Density-matrix bounds for diazirine (CH₂N₂) as the N1–N2 bond stretches, (10e, 9o)

The model geometry is C2v, with these bond lengths in Å: each C–N 1.46; N1–N2 1.22; each C–H 1.09. Angle: H1–C–N1 118°. Dihedral: H1–C–N1–N2 about −104°. From there N1–N2 is set to r = 1.1, 1.22, 1.3, 1.5, 1.6, 1.7 and 1.9 Å, with the other exactly given coordinates fixed. At each point H is the Coulomb Hamiltonian of 10 electrons in the 9 natural orbitals of a ¹A₁ CASSCF/cc-pVDZ solution, with 6 inner orbitals (4 a₁, 1 b₁, 1 b₂) kept full. This finite model is defined by its integrals in double precision, and its lower bounds say nothing about the continuum.

Orbitals at 1.22 Å (C2v labels; main atomic weights):
1 (b₁): mixed; N 2s 68%, N 2p 30%
2 (a₁): σ(N1–N2); N 2p 84%, C 2p 9%
3 (a₁): σ(C–N, N–N); N 2p 76%, C 2p 18%
4 (b₁): σ(C–N); C 2p 52%, N 2p 47%
5 (b₂): mixed; N 2p 96%
6 (a₂): mixed; N 2p 99%
7 (b₁): σ*(C–N); N 2p 57%, C 2p 42%
8 (a₁): σ*(C–N); C 2p 37%, N 2p 26%, C 2s 24%
9 (b₁): σ*(N1–N2); N 2p 63%, N 2s 31%

E(r) is H's lowest singlet eigenvalue, in millihartree (mEh) from −147.845 hartree. The correlation energy will mean its depth below the restricted Hartree–Fock solution of H that is reached from Φ, the closed-shell determinant of these orbitals with most weight in that state. How do the lower bounds hold up along this path, and do MP2 or coupled cluster fall below them?

Energy bounds are rounded outwards (lower ones down, upper ones up), and MP2, CCSD and CCSD(T) energies towards E. The bounds' gaps, and the percentages that follow, come from the printed numbers.

⟨H⟩ is linear in the one- and two-electron density matrices (the moments), so its minimum under conditions that every state obeys is a lower bound, here certified in interval arithmetic. The minimizing moments are called the optimum. With annihilators a, occupations n = a†a and their total N, ⟨B†B⟩ ≥ 0 for any linear combination B of monomials aa (D), a†a† (Q) or a†a (G). For aaa (T1) or a†aa (T2), the three-electron terms cancel in ⟨B†B + BB†⟩ ≥ 0. The moments are spin-invariant, and obey the sum rules ⟨X(N − 10)⟩ = ⟨XS_z⟩ = 0 for X = 1 or a†a.

Full CI gives the trial state Ψ (¹A₁), which is numerically exact, so the gaps below are the lower bounds' own slack.
r | natural occupations | weight of Φ | correlation energy | E ≤
1.1 Å | 1.99 1.98 1.97 1.96 1.95 0.06 0.05 0.02 0.02 | 0.93 | 144 | −128.112
1.22 Å | 1.99 1.98 1.97 1.96 1.93 0.08 0.05 0.03 0.02 | 0.91 | 162 | −162.471
1.3 Å | 1.99 1.97 1.96 1.96 1.91 0.10 0.05 0.03 0.03 | 0.90 | 176 | −160.241
1.5 Å | 1.99 1.97 1.96 1.93 1.83 0.17 0.07 0.04 0.03 | 0.86 | 212 | −121.698
1.6 Å | 1.99 1.97 1.96 1.91 1.78 0.23 0.09 0.04 0.03 | 0.82 | 232 | −97.89
1.7 Å | 1.99 1.97 1.96 1.88 1.70 0.31 0.12 0.04 0.03 | 0.77 | 254 | −75.35
1.9 Å | 1.99 1.97 1.97 1.78 1.45 0.55 0.22 0.03 0.03 | 0.63 | 305 | −39.04

Lower bounds, with each gap as a share of the correlation energy:
r | DQ | DQG | DQG+T1 | DQG+T1+T2
1.1 Å | −968 (583%) | −146.92 (13%) | −136.62 (5.9%) | −128.895 (0.54%)
1.22 Å | −1220 (653%) | −182.35 (12%) | −171.70 (5.7%) | −163.505 (0.64%)
1.3 Å | −1362 (683%) | −181.5 (12%) | −170.27 (5.7%) | −161.472 (0.70%)
1.5 Å | −1659 (725%) | −147.4 (12%) | −134.50 (6.0%) | −123.545 (0.87%)
1.6 Å | −1773 (722%) | −125.7 (12%) | −112.01 (6.1%) | −100.11 (0.96%)
1.7 Å | −1865 (705%) | −104.7 (12%) | −90.23 (5.9%) | −77.92 (1.0%)
1.9 Å | −1999 (643%) | −66.6 (9.0%) | −52.83 (4.5%) | −41.78 (0.90%)
mean seconds | 0.3 | 0.5 | 1.2 | 7.4

Next is the DQG optimum, uncertified. An eigenvalue is the least value of a condition's mean square over B with coefficients of norm 1 (– if above −10⁻⁵).
r | DQG gap | largest difference from Ψ's occupations | T1 eigenvalue | T2 eigenvalue | gap closed by T1
1.1 Å | 18.808 | 0.018 | −0.0066 | −0.013 | 55%
1.22 Å | 19.879 | 0.022 | −0.0073 | −0.013 | 54%
1.3 Å | 21.259 | 0.026 | −0.0087 | −0.014 | 53%
1.5 Å | 25.702 | 0.037 | −0.011 | −0.018 | 50%
1.6 Å | 27.81 | 0.036 | −0.015 | −0.024 | 49%
1.7 Å | 29.35 | 0.022 | −0.019 | −0.031 | 49%
1.9 Å | 27.56 | 0.053 | −0.018 | −0.030 | 50%

At 1.22 Å, Ψ has the leading weights |222220000⟩ 0.912, |222202000⟩ 0.025, |222020200⟩ 0.011 (digits are occupations of that point's natural orbitals, in order). The DQG optimum violates T1, for example on orbitals 1, 5, 6 [mixed]. Take B₁ = a₅↑a₁↓a₁↑ and B₂ = a₆↓a₆↑a₅↑ (braces are anticommutators).
rounded mean of | Ψ | DQG
{B₁†, B₁} = n₁↑n₁↓n₅↑ + (1−n₁↑)(1−n₁↓)(1−n₅↑) = 1 − n₁↑ − n₁↓ − n₅↑ + n₁↑n₁↓ + n₁↑n₅↑ + n₁↓n₅↑ | 0.9582 | 0.9520
{B₂†, B₂} = n₅↑n₆↑n₆↓ + (1−n₅↑)(1−n₆↑)(1−n₆↓) | 0.0033 | 0.0027
{B₁†, B₂} = [n₅↑ + (1−n₅↑)]a†₁↑a†₁↓a₆↓a₆↑ = a†₁↑a†₁↓a₆↓a₆↑ | −0.0505 | −0.0662
In the last column the cross term's size exceeds the Cauchy–Schwarz limit √(0.9520×0.0027) = 0.0507. For B = B₁ + 11B₂, ⟨B†B + BB†⟩ = 0.9520 + 121×0.0027 − 22×0.0662 = −0.1777, against 0.2465 in Ψ. Alone, this 2×2 block gives E ≥ −182.32, closing 0.2% of the gap.

That optimum also violates T2, for example on orbitals 3 [σ(C–N, N–N)], 4 [σ(C–N)], 5, 6 [mixed] and 7 [σ*(C–N)]. Take B₁ = a†₅↓a₄↑a₃↓ and B₂ = a†₆↓a₇↓a₄↑.
rounded mean of | Ψ | DQG
{B₁†, B₁} = n₃↓n₄↑(1−n₅↓) + (1−n₃↓)(1−n₄↑)n₅↓ = n₅↓ + n₃↓n₄↑ − n₃↓n₅↓ − n₄↑n₅↓ | 0.0373 | 0.0399
{B₂†, B₂} = n₄↑(1−n₆↓)n₇↓ + (1−n₄↑)n₆↓(1−n₇↓) | 0.0122 | 0.0055
{B₁†, B₂} = −[n₄↑ + (1−n₄↑)]a†₃↓a†₆↓a₇↓a₅↓ = −a†₃↓a†₆↓a₇↓a₅↓ | −0.0132 | −0.0183
In the last column the cross term's size exceeds the Cauchy–Schwarz limit √(0.0399×0.0055) = 0.0148. For B = B₁ + 2B₂, ⟨B†B + BB†⟩ = 0.0399 + 4×0.0055 − 4×0.0183 = −0.0113, against 0.0333 in Ψ. Alone, this 2×2 block gives E ≥ −182.33, closing 0.1% of the gap.

At 1.7 Å, where the DQG gap is largest in mEh, Ψ has the leading weights |222220000⟩ 0.775, |222202000⟩ 0.113, |222111100⟩ 0.031. The DQG optimum violates T1, for example on orbitals 4 [σ(N1–N2)], 5, 6 [mixed] and 7 [σ*(N1–N2)]. Take B₁ = a₆↓a₆↑a₄↑ and B₂ = a₇↑a₆↑a₅↓.
rounded mean of | Ψ | DQG
{B₁†, B₁} = n₄↑n₆↑n₆↓ + (1−n₄↑)(1−n₆↑)(1−n₆↓) = 1 − n₄↑ − n₆↑ − n₆↓ + n₄↑n₆↑ + n₄↑n₆↓ + n₆↑n₆↓ | 0.148 | 0.171
{B₂†, B₂} = n₅↓n₆↑n₇↑ + (1−n₅↓)(1−n₆↑)(1−n₇↑) | 0.005 | −0.001
{B₁†, B₂} = [n₆↑ + (1−n₆↑)]a†₄↑a†₆↓a₇↑a₅↓ = a†₄↑a†₆↓a₇↑a₅↓ | 0.020 | 0.032
The last column's −0.001 for B₂ is already impossible, and the cross term makes it worse. For B = B₁ − 4B₂, ⟨B†B + BB†⟩ = 0.171 − 16×0.001 − 8×0.032 = −0.101, against 0.068 in Ψ. Alone, this 2×2 block gives E ≥ −104.3, closing 1.4% of the gap.

That optimum also violates T2, for example on orbitals 4 [σ(N1–N2)], 5, 6 [mixed] and 7 [σ*(N1–N2)]. Take B₁ = a†₇↓a₆↓a₆↑ and B₂ = a†₄↓a₆↑a₅↓.
rounded mean of | Ψ | DQG
{B₁†, B₁} = n₆↑n₆↓(1−n₇↓) + (1−n₆↑)(1−n₆↓)n₇↓ = n₇↓ + n₆↑n₆↓ − n₆↑n₇↓ − n₆↓n₇↓ | 0.151 | 0.174
{B₂†, B₂} = (1−n₄↓)n₅↓n₆↑ + n₄↓(1−n₅↓)(1−n₆↑) | 0.025 | 0.019
{B₁†, B₂} = −[n₆↑ + (1−n₆↑)]a†₄↓a†₆↓a₇↓a₅↓ = −a†₄↓a†₆↓a₇↓a₅↓ | −0.054 | −0.067
In the last column the cross term's size exceeds the Cauchy–Schwarz limit √(0.174×0.019) = 0.057. For B = B₁ + 2B₂, ⟨B†B + BB†⟩ = 0.174 + 4×0.019 − 4×0.067 = −0.018, against 0.035 in Ψ. Alone, this 2×2 block gives E ≥ −104.4, closing 1.0% of the gap.

At 1.9 Å, Ψ has the leading weights |222220000⟩ 0.626, |222202000⟩ 0.205, |222111100⟩ 0.052. The DQG optimum violates T1, for example on orbitals 4 [σ(N1–N2)], 6 [mixed] and 7 [σ*(N1–N2)]. For B = a₇↑a₆↑a₄↑, {B†, B} = n₄↑n₆↑n₇↑ + (1−n₄↑)(1−n₆↑)(1−n₇↑) = 1 − n₄↑ − n₆↑ − n₇↑ + n₄↑n₆↑ + n₄↑n₇↑ + n₆↑n₇↑ has the mean 0.001 in Ψ, but −0.004 in that optimum. Alone, this inequality gains next to nothing.

MP2, CCSD (iterated from the CISD amplitudes) and CCSD(T) are floating-point values for the same H, on the restricted Hartree–Fock solution that Φ relaxes to. A value below a lower bound is marked with the first rung that shows it. A ? means that the printed bounds do not decide. Unmarked values lie above E.
r | HOMO–LUMO gap (hartree) | MP2 | CCSD | CCSD(T)
1.1 Å | 0.69 | −108.0 | −126.70 | −127.35
1.22 Å | 0.64 | −143.0 | −160.56 | −161.24
1.3 Å | 0.61 | −143.0 | −157.8 | −158.49
1.5 Å | 0.53 | −115.0 | −116.7 | −117.8
1.6 Å | 0.47 | −98.45 ? | −91.0 | −92.4
1.7 Å | 0.42 | −83.7 < DQG+T1+T2 | −66.5 | −68.2
1.9 Å | 0.33 | −61.3 < DQG+T1 | −30.0 | −33.1
MP2 is below this H's exact energy at 1.7 Å and 1.9 Å, at 1.9 Å by at least −41.78 − (−61.3) = 19.52 mEh (6.4% of the correlation energy).

One point's lower bound and another's upper bound enclose E(1.9 Å) − E(1.22 Å), which the trial energies put at 123.431.
conditions | at least | at most | width over that
DQG | −66.6 − (−162.471) = 95.871 | −39.04 − (−182.35) = 143.31 | 38%
DQG+T1 | −52.83 − (−162.471) = 109.641 | −39.04 − (−171.70) = 132.66 | 19%
DQG+T1+T2 | −41.78 − (−162.471) = 120.691 | −39.04 − (−163.505) = 124.465 | 3.1%
DQG+T1+T2 proves that 1.22 Å is the lowest of these points in this orbital space, whereas DQG+T1 cannot rule out 1.3 Å.